Proving the ground-state spin of a seven-site cluster with eight bonds as a site energy varies

The seven sites have one orbital each, and the eight bonds are 1–2–3, 4–5, 6–7, 1–3, 1–4, 1–5 and 1–6. The Hamiltonian is H = −t Σ hᵢⱼ + U Σ nᵢ↑nᵢ↓, where hᵢⱼ = Σσ (c†ᵢσ cⱼσ + h.c.) hops along a bond. Here t = 1 and U = 6, so energies are in units of t.

Let H(λ) be this Hamiltonian with the energy of site 6 lowered by λ. E(S) is the finite model's lowest energy with four electrons and total spin S. Which spin is lowest at each point of 1.5 ≤ λ ≤ 4?

Lower bounds are rounded down, intervals where the spin is proved are rounded inwards, and those that contain a crossing outwards. Percentages come from the printed intervals.

Values on a grid prove nothing in between, but each E is a minimum of functions linear in λ, and so is concave. It therefore lies above the chord through any two lower bounds, between their points, and below the straight line ⟨H(λ)⟩ of any one trial state, whose slope is that state's occupation of the shifted sites, with a minus sign. The lower bounds below come from verified Cholesky factorizations (the numbers of multiplets are 196 for S = 0 and 210 for S = 1; 0.2 s in all), and the lines from the lowest state at each point, rounded upwards.

λ | E(0) ≥ | line above E(0) | E(1) ≥ | line above E(1) | other spins ≥
1.5 | −6.9391 | −5.7781 − 0.7739λ | −7.0294 | −5.8309 − 0.7989λ | −5.2959
2.5 | −7.8218 | −5.1511 − 1.0682λ | −7.8851 | −5.6233 − 0.9046λ | −6.2356
2.9 | −8.2544 | −5.0778 − 1.0953λ | −8.2536 | −5.5354 − 0.9372λ | −6.6189
3 | −8.3643 | −5.0565 − 1.1025λ | −8.3477 | −5.5125 − 0.945λ | −6.7152
4 | −9.5078 | −4.7498 − 1.1894λ | −9.3322 | −5.226 − 1.0265λ | −7.6858

The lines above E(0) from λ = 3 and 4 meet at λ ≈ 3.52934, at a height of −8.9476. The nearest rival chord, under E(1), is at −8.8688 there and clears both ends too, so S = 0 on that whole interval. Between λ = 2.5 and 2.9, the chord under E(0) minus the line −5.6233 − 0.9046λ above E(1) goes from 0.0630 to −0.00776, which gives S = 1 from 2.5 up to 2.856. The points were chosen one at a time, each near the middle of a long stretch that was still open. Using every interval's chords and the lines from its two ends, they decide this much:

point added | proved | share of the range left open
1.5 and 4 | S = 1 on (1.5, 1.89); S = 0 on (3.35, 4) | 58%
2.5 | S = 1 on (1.5, 2.78); S = 0 on (3.12, 4) | 14%
3 | S = 1 on (1.5, 2.88); S = 0 on (2.91, 4) | 1.2%
2.9 | S = 1 on (1.5, 2.892); S = 0 on (2.897, 4) | 0.20%

The triplet and the singlet cross somewhere in 2.892 ≤ λ ≤ 2.897. At λ = 2.9 their lines' slopes are −0.9372 and −1.0953, so raising λ favours the singlet.